Exactly solvable pieces for the spin-1/2 Heisenberg model on the doubly decorated triangular lattice, J = (1, 1/2)

Spins 1/2 sit on the infinite triangular lattice with two extra sites in a row on every bond. Its 2D cell has seven sites (A, B1 to B6), and B2(−1,0) is B2 shifted by (−1,0) cells. Each cell's nine bonds form two symmetry classes:
class 1, J₁ = 1: A–B1, A–B2, A–B3, A–B4, A–B5, A–B6 (making six-arm stars)
class 2, J₂ = 1/2: B1–B2(−1,0), B3–B5(0,1), B4–B6(−1,1) (making dimers)
H = Σ J Sᵢ·Sⱼ counts each bond once, with ħ = 1. Bound the ground-state energy per site, e.

Decimal bounds are rounded outwards (lower ones down, upper ones up). Gaps and percentages come from the printed numbers.

Let cₖ be the mean of ⟨S·S⟩ over class k. The classes have 6/7 and 3/7 bonds per site, so e = (6/7)c₁ + (3/14)c₂. An operator inequality on a small piece, averaged over its symmetry copies, constrains c₁ and c₂ in any state. Minimizing e under such constraints gives a lower bound. A piece's sites are numbered as listed, and a sum of spins shares its letter with its quantum number.

Single bonds allow −3/4 ≤ c₁, c₂ ≤ 1/4, so e ≥ −45/56, with the optimum c = (−3/4, −3/4).

Stars.
(a) On the two-arm star {B1, A, B2(−1,0)}, K = S₂+S₃ and T = S₁+K give S₁·K = (1/2)T(T+1) − (1/2)K(K+1) − 3/8, with minimum −1 at (K, T) = (1, 1/2) (next 0 at (0, 1/2), then 1/2 at (1, 3/2)). Its bonds 1–2 (class 1) and 1–3 (class 2) give c₁ + c₂ ≥ −1, which the last optimum's −3/2 violates.
(b) On the six-arm star {A, B1, B2, B3, B4, B5, B6}, K = S₂+…+S₇ and T = S₁+K give S₁·K = (1/2)T(T+1) − (1/2)K(K+1) − 3/8, with minimum −2 at (K, T) = (3, 5/2) (next −3/2 at (2, 3/2), then −1 at (1, 1/2)). Its six bonds of class 1 give 6c₁ ≥ −2, which the last optimum's −9/2 violates.
By (a) and (b), e = (3/14)(c₁ + c₂) + (3/28)(6c₁) ≥ −3/14 − 3/14 = −3/7, now at c = (−1/3, −2/3).

Trial states give upper bounds.
Point the spins in a plane, with A at 0°, B1 at 165°, B2 at 195°, B3 at 165°, B4 at 195°, B5 at 195°, B6 at 165°, and turn them by 240° and 120° per cell along the two axes. Then c₁ = (1/4)cos 165° and c₂ = (1/4)cos 150°, so e ≤ −0.2533.
Put B1, B2, B3, B4, B5 and B6 down and A up, reversing with each step along the second axis. Then 6 of 6 and 2 of 3 bonds are antiparallel, so c = (−1/4, −1/12) and e ≤ −13/56 < −0.2321.
On each antiparallel bond, with i up and j down, now apply exp(−2iθ SˣᵢSʸⱼ), and write s = sin θ, u = cos θ. These gates commute, and a partner of spin S shortens a site's mean spin by u^(2S). Summing 2S over a site's partners gives m = 6 (A), 1 (B1, B2) and 2 (B3, B4, B5, B6). With g = uᵐ⁻¹, a gated bond's ⟨S·S⟩ is multiplied by gᵢgⱼ + s(gᵢ + gⱼ), and any other's by u^(2S) for each partner that its ends don't share:
  c₁ = −(1/12)u⁵ − (1/6)u⁶ − (1/12)s − (1/6)su − (1/4)su⁵
  c₂ = −(1/12)u² − (1/3)su
At s = 0.32, c ≈ (−0.3224, −0.1759) and e ≤ −0.3140.
Or isolate the six-arm star {A, B1, B2, B3, B4, B5, B6}, repeated in every cell. Rotation-averaged ground states make all other bonds vanish. On {A, B1, B2, B3, B4, B5, B6}, the levels are those of (b). So e ≤ (−2)/7 = −2/7 < −0.2857.

Each row keeps the pieces above it, except in the last column. Gaps run from the exact fractions above to the −0.3140 of the gated state, relative to its magnitude.
pieces added | inequalities kept for these pieces (the strongest for each left side) | e ≥ | gap | e ≥ from these and single bonds
single bonds | 4 | −0.8036 | 156% | −0.8036
stars | 2 | −0.4286 | 36% | −0.4286

So −0.4286 ≤ e ≤ −0.3140. The gated state leaves slack 0.5017 in (a) and 0.0656 in (b). Multiplied by 3/14 and 3/28, that is 94% and 6% of the gap of 0.1146. With e ≤ −0.3140, the inequalities above force −0.334 ≤ c₁ ≤ −0.178; c₂ ≤ −0.132.